Zero-point energy of ⁹Be³⁵Cl⁻ from local energies

The ¹Σ⁺ state of ⁹Be³⁵Cl⁻, not rotating, is modelled in cm⁻¹ on the whole line by

H = −8.493 d²/dx² + V, V = 8400y² + 200y³ + 200y⁴, y = 1 − e⁻ˣ < 1.

Here x = 1.9(r − 1.97) for a bond length r in Å, and the reduced mass 7.1655 u gives the kinetic coefficient K = 8.493. V was fitted to CCSD(T)/def2-TZVPPD energies from 1.70 to 2.47 Å (rms error 3 cm⁻¹ about its unrounded minimum) and made to keep a single well outside that range; the rounded numbers define H.

Enclose the lowest eigenvalue E₀, and test the spectroscopic formulas for ⁹Be³⁵Cl⁻ against it. All claims are about this model, not about experiment.

Bounds, including any figure marked "at least", are rounded outwards (lower ones down, upper ones up). Slacks and percentages come from the printed numbers.

Expanding, V = 8400(x² − 0.9762x³ + 0.5714x⁴ + …). Perturbation theory then gives levels Y₀₀ + ωₑ(v + ½) − ωₑxₑ(v + ½)², with ωₑ = 2√(8.493·8400) = 534.19547, ωₑxₑ = 7.89538 and Dunham's constant Y₀₀ = 0.04950.

A Morse curve D(y − η)² has levels (2v + 1)√(KD)(1 − η) − K(v + ½)². With D = 8359 and η = −0.0003, V minus that curve is about −0.0007523 − 5.015y + 41y² + 200y³ + 200y⁴, which is at least −0.13 (lowest at y = 0.045). So

E₀ ≥ √(8.493·8359)·1.0003 − 8.493/4 − 0.13 ≥ 264.27.

For A = d/dx + W(y), H = K A†A + U with U = V − KW² + K(1 − y)dW/dy, so E₀ ≥ min U. A linear W repeats the Morse comparison. A term wy² in W would cancel the 200y³ at w ≈ 0.374, and keeps U bounded below for |w| < √(200/8.493) = 4.85. Take

W = −0.4881 + 31.455y + 0.374y²,
U ≈ 265.1239 − 0.005342y − 6.371y² + 0.1738y³ + 198.8y⁴.

U has minima 265.0732 at y = −0.127 and 265.0726 at y = 0.126, so E₀ ≥ 265.072. That removes 89% of the Morse bound's slack. It is still 0.10 under the best upper bound below, 265.171834. In an uncertified grid solution the discarded K⟨A†A⟩ accounts for 0.00011 cm⁻¹, and the rest is the mean of U above the bound.

From above, take φ = exp(−31.02x − 31.5e⁻ˣ). Integrating by parts, 63⟨yⁿ⁺¹⟩ = (0.96 − n)⟨yⁿ⟩ + n⟨yⁿ⁻¹⟩, so ⟨y⟩ = 0.01524, ⟨y²⟩ = 0.0158633409, ⟨y³⟩ = 0.00022188 and ⟨y⁴⟩ = 0.000748213. The kinetic energy is 8.493·31.02/2, and

E₀ ≤ ⟨H⟩ ≈ 131.726430 + 133.252063 + 0.044376 + 0.149643, at most 265.17252.

The local energy Hφ/φ ≈ 265.57 − 10.7y − 27.18y² + 200y³ + 200y⁴ has variance σ² = 0.97999. Also V ≥ 8370(y + 0.0007)² − 1, which puts E₁ above 780.3. Temple's inequality, E₀ ≥ ⟨H⟩ − σ²/(E₁ − ⟨H⟩), then lowers ⟨H⟩ by 0.97999/(780.3 − 265.17252) ≈ 0.001902, to E₀ ≥ 265.17060.

Now multiply φ by a polynomial F(y). Any positive ψ gives Barta's bound E₀ ≥ min Hψ/ψ, which is the factorization with W = −ψ′/ψ; a linear program chooses F for it. Temple's bound uses the F of lowest energy (Ritz's). Each slack is the distance below 265.171834, relative to the anharmonic shift |E₀ − ωₑ/2| = 1.93.

degree ≤ | Barta | slack | Temple | slack | Ritz (upper) | time
0 | 236.2 | 1500% | 265.17060 | 0.064% | 265.17252 | 200 ms
2 | 264.65 | 27% | 265.17102 | 0.042% | 265.17228 | 400 ms
4 | 264.99 | 9.4% | 265.171810 | 0.0012% | 265.171840 | 500 ms
6 | 265.1636 | 0.43% | 265.171833 | 5.2×10⁻⁵% | 265.171834 | 700 ms
8 | 265.17148 | 0.018% | 265.171833 | 5.2×10⁻⁵% | 265.171834 | 1.0 s

Barta's certificate for degree ≤ 6 is F = 1 + 0.008496y + 0.024233y² − 0.1049y³ − 0.174y⁴ − 0.126y⁵. Its local energy dips to 265.16374 at y = −0.259, 265.16365 at y = −0.021 and 265.16368 at y = 0.184, while φ has an rms width of 0.13 in y. Sturm's theorem shows that neither F nor (H − 265.1636)(Fφ)/φ has a root with y ≤ 1.

Barta's bound passes Temple's for φ alone at degree 8. For ⁹Be³⁵Cl⁻ the best enclosure is 265.171833 ≤ E₀ ≤ 265.171834 cm⁻¹. Hence ωₑ/2 = 267.10 is too high by at least 1.9, ωₑ/2 − ωₑxₑ/4 = 265.1239 is too low by at least 0.047 and ωₑ/2 − ωₑxₑ/4 + Y₀₀ = 265.17339 is too high by at least 0.0015.

Gaps and ratios use the printed bounds unless stated. Intermediate decimals and uncertified values are each rounded from full precision. The final lower bound is the table's at degree 6, and the worked certificates are lower rungs.